Temple's bound by hand for the lowest S level of charges −3, −1, +6 with masses 5, 1, 20

Particles 1, 2 and 3 have charges −3, −1, +6 and masses 5, 1, 20, and move in continuous space. With ħ = 1,
H = p₁²/10 + p₂²/2 + p₃²/40 − 18/r₁ − 6/r₂ + 3/r₁₂,
where r₁ and r₂ are measured from particle 3 and p₃ = −p₁ − p₂.
The S sector has L = 0 and even parity. Its continuum starts at E∞ = −648, the 1s energy of the pair (1, 3), whose reduced mass is 4. Enclose its lowest level E₁ with a single exponential, relative to the binding energy B = E∞ − E₁.

Bounds are rounded outwards (lower ones down, upper ones up). Gaps and the final percentages come from the printed numbers.

Removing the recoil. Particle 3's kinetic energy and a share of particle 1's attraction form a hydrogenic problem, so p₃²/40 − 3.6/r₁ ≥ −20 × 3.6²/2. That leaves an atom with a fixed centre:
H ≥ H′ = p₁²/10 + p₂²/2 − 14.4/r₁ − 6/r₂ + 3/r₁₂ − 129.6

The next level. Removing the positive term 3/r₁₂ lowers the first levels to −666 (1s1s), −652.5 (1s2s), −650 (1s3s) and −649.125 (1s4s). On 1s1s, 1s2s and 1s3s, r₁₂ has the matrix D ≈ [0.25115, −0.092878, −0.040472; −0.092878, 1.0003, −0.30844; −0.040472, −0.30844, 2.2501], and by Cauchy–Schwarz 1/r₁₂ is at least the operator that is D⁻¹ on them and 0 elsewhere (Bazley's projection). Adding 3D⁻¹ to their energies gives [−653.516, 1.283, 0.400; 1.283, −649.237, 0.470; 0.400, 0.470, −648.595], with eigenvalues −653.884, −649.311 and −648.153. 1s4s and the higher states stay put, so, rounding down, E₂ ≥ −649.32. With no level in between, (H − E₁)(H + 649.32) ≥ 0, which is Temple's E₁ ≥ ⟨H⟩ − σ²/(−649.32 − ⟨H⟩) for a state with ⟨H⟩ < −649.32 and variance σ².

An uncorrelated function. Take φ = exp(−72r₁ − r₂), with θᵢ the angle at particle i:
Hφ/φ = −648.525 − 4.95/r₂ + 3/r₁₂ − 3.6 cos θ₃.
Here ⟨1/r₂⟩ = 1, ⟨1/r₁₂⟩ ≈ 0.99963 and ⟨cos θ₃⟩ = 0, so ⟨H⟩ ≈ −648.5250 − 4.9500 + 2.9989 = −650.4761, which rounds up to −650.476. Also ⟨1/r₁₂²⟩ ≈ 1.9946, ⟨1/r₂²⟩ = 2, ⟨1/(r₂r₁₂)⟩ = 10440/5329, ⟨cos² θ₃⟩ = 1/3 and ⟨cos θ₃/r₁₂⟩ = 5184/389017. The covariances of 1/r₂, 1/r₁₂ and cos θ₃ are
[1.000, 0.9595, 0; 0.9595, 0.9953, 0.01333; 0, 0.01333, 0.3333].
Weighted by the coefficients in Hφ/φ, the diagonal gives 24.503 + 8.958 + 4.320 and the cross terms −28.785, so σ² ≈ 8.996. Subtracting 8.996/1.156 gives −658.26 ≤ E₁ ≤ −650.476.

A correlated function. Take φ = exp(−72r₁ − 0.8r₂ − 0.2r₁₂):
Hφ/φ = −648.36 − 5.16/r₂ + 3.24/r₁₂ − 2.88 cos θ₁ − 0.16 cos θ₂ − 2.88 cos θ₃.
Here ⟨1/r₂⟩ ≈ 0.99993, ⟨1/r₁₂⟩ ≈ 0.99970, ⟨cos θ₁⟩ ≈ 0.011107, ⟨cos θ₂⟩ ≈ 0.99963 and ⟨cos θ₃⟩ ≈ 0.0027767, so ⟨H⟩ ≈ −648.3600 − 5.1596 + 3.2390 − 0.0320 − 0.1599 − 0.0080 = −650.4805, which rounds up to −650.48. The covariances of 1/r₂, 1/r₁₂, cos θ₁, cos θ₂ and cos θ₃ are
[0.99906, 0.95947, 0.013326, −0.0019868, −5.5188e-6; 0.95947, 0.99624, −2.1998e-5, −0.0019798, 0.013326; 0.013326, −2.1998e-5, 0.33332, −2.7498e-5, −0.33312; −0.0019868, −0.0019798, −2.7498e-5, 1.9409e-5, −2.7594e-5; −5.5188e-6, 0.013326, −0.33312, −2.7594e-5, 0.33334].
Weighted by the coefficients in Hφ/φ, the diagonal gives 26.6006 + 10.4581 + 2.7647 + 0.0000005 + 2.7649 and the cross terms −37.4613, so σ² ≈ 5.127. Subtracting 5.127/1.16 gives −654.90 ≤ E₁ ≤ −650.48.

For scale, a separate calculation with 111 Hylleraas terms gives −652.3494 ≤ E₁ ≤ −652.3477, whose upper end gives B ≈ 4.35. These are several choices of exp(−αr₁ − βr₂ + γr₁₂), some tuned on a coarse grid:
choice | α, β, γ | E₁ ≤ | σ² | E₁ ≥ | gap/B
hydrogenic | 72, 40/7, 0 | −648.17 | 369 | none, as ⟨H⟩ > −649.32 | –
tuned for ⟨H⟩ at γ = 0 | 72, 2.8, 0 | −652.30 | 41.8 | −666.4 | 3.2
tuned for Temple at γ = 0 | 72, 1, 0 | −650.476 | 8.996 | −658.26 | 1.8
tuned for ⟨H⟩ | 72, 2.4, −0.5 | −652.34 | 20.475 | −659.12 | 1.6
tuned for Temple | 72, 0.8, −0.2 | −650.48 | 5.127 | −654.90 | 1.0
exact cusps | 72, 40/7, 2.5 | −651.0996 | 1058.6 | −1246 | 140

One more term, ψ = (1 + t f) exp(−72r₁ − 0.8r₂ − 0.2r₁₂), with t chosen for the lower bound:
f | t | E₁ ≤ | σ² | E₁ ≥ | gap/B
r₁₂ | 0.019 | −650.444 | 4.98 | −654.88 | 1.0
The table leaves out f = r₁₂², r₁r₂ cos θ₃, (r₁ − r₂)², r₁r₂, r₁, r₂, r₂² and (r₁₂ − r₂), each of which removes under 3% of the lower bound's error. For f = r₁₂, in Lehmann's form, E₁ ≥ −649.32 + ‖(H + 649.32)ψ‖²/⟨ψ|H + 649.32|ψ⟩ ≈ −649.32 − (6.474 + 5.716t + 71.55t²)/(1.161 + 1.523t − 0.05850t²), which at t = 0.019 is at least −654.88.

Measured from −652.3477, that function's upper bound is 44% of B higher and its lower bound 58% lower, against 310% without repulsion. Bazley's small matrix itself gives E₁ ≥ −653.89, which is 35% lower, and so beats every Temple bound from these one- and two-term functions.